Sums of squares for the gap of a 4-state chain with a matrix-product ground state

On an infinite chain with the states |0⟩, |1⟩, |2⟩, |3⟩, Ω has amplitudes ⋯A(s₁)A(s₂)⋯, where
A(0) = [[0,1], [1,0]]
A(1) = [[3,0], [0,1]]
A(2) = [[0,1], [3,0]]
A(3) = [[2,0], [0,−2]]
In H = Σhᵢ, each h projects 2 adjacent sites on the kernel of their density matrix in Ω. Bound the bulk gap Δ.

All bounds are rounded outwards (lower ones down, upper ones up). The percentage width comes from the printed bounds, as does the percentage after “at least”, which is rounded down.

The entries of A(s₁)A(s₂) give the 2-site states that occur in Ω:
(1,1): |00⟩ + 3|02⟩ + 9|11⟩ + 6|13⟩ + |20⟩ + 3|22⟩ + 6|31⟩ + 4|33⟩
(1,2): |01⟩ − 2|03⟩ + 3|10⟩ + 3|12⟩ + |21⟩ − 2|23⟩ + 2|30⟩ + 2|32⟩
(2,1): 3|01⟩ + 2|03⟩ + |10⟩ + 3|12⟩ + 9|21⟩ + 6|23⟩ − 2|30⟩ − 6|32⟩
(2,2): |00⟩ + |02⟩ + |11⟩ − 2|13⟩ + 3|20⟩ + 3|22⟩ − 2|31⟩ + 4|33⟩
They span 4 of 16 dimensions. Products of length 1 span all 2×2 matrices and 2 sites have exactly 4 zero-energy states. So on any longer stretch those differ only by their end indices, and Ω is the infinite chain's only one. The range of h, split into the parts P that it does not mix, is the orthogonal complement, spanned by these vectors:
P₁: |13⟩ − |31⟩; |00⟩ + |22⟩ − |33⟩; |02⟩ + |20⟩ − |33⟩; |11⟩ − |13⟩ − |22⟩; 2|00⟩ − |11⟩ + |13⟩ − |22⟩ + |33⟩; |00⟩ + 2|02⟩ − |11⟩ − 2|20⟩ + |33⟩
P₂: |03⟩ + |30⟩; |23⟩ + |32⟩; |01⟩ − |03⟩ − |10⟩; |12⟩ − |21⟩ + |23⟩; |01⟩ − |03⟩ + |10⟩ − |12⟩ − |21⟩ + |23⟩ + |30⟩ − |32⟩; 2|01⟩ + 2|03⟩ − |23⟩ − |30⟩ + |32⟩

The transfer map E(X) = ΣA(s)XA(s)ᵀ is [[13,2], [10,5]] on X₁₁,X₂₂ and [[−1,4], [4,−1]] on X₁₂,X₂₁. From (x + 5)(x − 3)²(x − 15) = 0 its top eigenvalue is λ = 15, with left eigenvector L = diag(5, 1) and right R = diag(1, 1). The next in modulus is −5, so the correlation length is 0.910.

One site has density matrix [[3,0,4,0], [0,23,0,14], [4,0,7,0], [0,14,0,12]]/45. A single mode Σₓe^(ikx)(Oₓ − ⟨O⟩)Ω is orthogonal to Ω, so Δ is at most its energy f/S, where f and S are the Fourier sums over all x of ⟨O₀†HOₓ⟩ and of the connected Cₓ = ⟨O₀†Oₓ⟩. Cₓ and S come from unrounded values. The 9 best distinct bounds from the |s⟩⟨t|, with k the best multiple of π/2 or π/3 for each O:
O | ⟨O⟩ | C₀, C₁, C₂ | f | k | S | Δ ≤
|1⟩⟨0| | 0 | 1/15, 1/75, 83/10125 | 0.06550 + 0.02318 cos k | π | 118/2025 | 0.727
|1⟩⟨1| | 23/45 | 506/2025, 16/405, 16/2025 | 0.369 + 0.00143 cos k | 0 | 706/2025 | 1.07
|1⟩⟨2| | 0 | 7/45, 7/225, 17/675 | 0.1528 + 0.04486 cos k | π | 34/225 | 0.715
|1⟩⟨3| | 14/45 | 344/2025, 16/405, 16/2025 | 0.214 + 0.0580 cos k | 0 | 544/2025 | 1.02
|2⟩⟨1| | 0 | 23/45, 7/225, 17/675 | 0.5334 + 0.06260 cos k | π | 38/75 | 0.930
|2⟩⟨2| | 7/45 | 266/2025, 32/2025, 32/10125 | 0.191 − 0.00959 cos k | 0 | 346/2025 | 1.07
|2⟩⟨3| | 0 | 4/15, −28/675, 0.0170 | 0.296 − 0.0355 cos k | π | 808/2025 | 0.831
|3⟩⟨0| | 0 | 1/15, −4/225, 4/675 | 0.0881 − 0.0194 cos k | π | 3/25 | 0.896
|3⟩⟨2| | 0 | 7/45, −28/675, 0.0170 | 0.2055 − 0.03575 cos k | π | 583/2025 | 0.838
Optimizing a plane wave of one tensor B that replaces the A's on 1, 2, 3, 4 sites (12, 48, 192, 768 parameters, 3 s) gives Δ ≤ 0.254, 0.2502, 0.2501, 0.2501 at k = π.

Lower bounds. Let εₘ be the least nonzero level of m consecutive terms with open ends. Terms more than 1 apart commute, so their products are ≥ 0, and ‖h‖ ≤ 1. Squaring the block and adding its translates, as Knabe did, then gives Δ ≥ (mεₘ − 1)/(m − 1). Gosset and Mozgunov's weights j(m + 1 − j) on the terms give (25/21)(ε₄ − 1/5) at m = 4. More flexibly, a semidefinite program makes Σᵢⱼhᵢhⱼ/(m − |i − j|) − γΣhᵢ/m + Y⊗1 − 1⊗Y ≥ 0 on the block, where Y acts on the excited states of m − 1 terms, within each class of strings that they connect. Over all translates Y cancels and only distant products are missing, so H² ≥ γH and Δ ≥ γ.
m | largest matrix | εₘ ≥ | Knabe | Gosset–Mozgunov | unknowns in Y | γ | seconds
2 | 32 | 0.3517 | none | none | 42 | 0.109 | 0.03
3 | 128 | 0.3301 | none | 0.0418 | 930 | 0.2417 | 1
4 | 512 | 0.3043 | 0.0724 | 0.124 | – | not run | 0.3

What mattered at m = 3. Each version of that inequality is limited by a worst block state (uncertified), whose products at distance 0, 1, … add up to about the best γ, in units of its energy. With Y = 0 it has 25, 50, 25% of its energy on successive terms, whereas Y forces equal shares.
version | % of its energy in the leading parts of h | products by distance | γ
Y = 0 | P₁: 52, P₂: 48 | 1.000, −1.005, 0.004 | none
no products beyond distance 1 | P₁: 68, P₂: 32 | 1.000, −0.821 | 0.179
full | P₁: 55, P₂: 45 | 1.000, −0.763, 0.005 | 0.2417
The best trial state puts 54, 46% of its energy in P₁, P₂.

So 0.2417 ≤ Δ ≤ 0.2501, a width of 3.4% of the upper bound. The level ε₄ exceeds Δ by at least 21%. A ring of 7 sites has gap 0.282 (uncertified), but these bounds are for the infinite chain.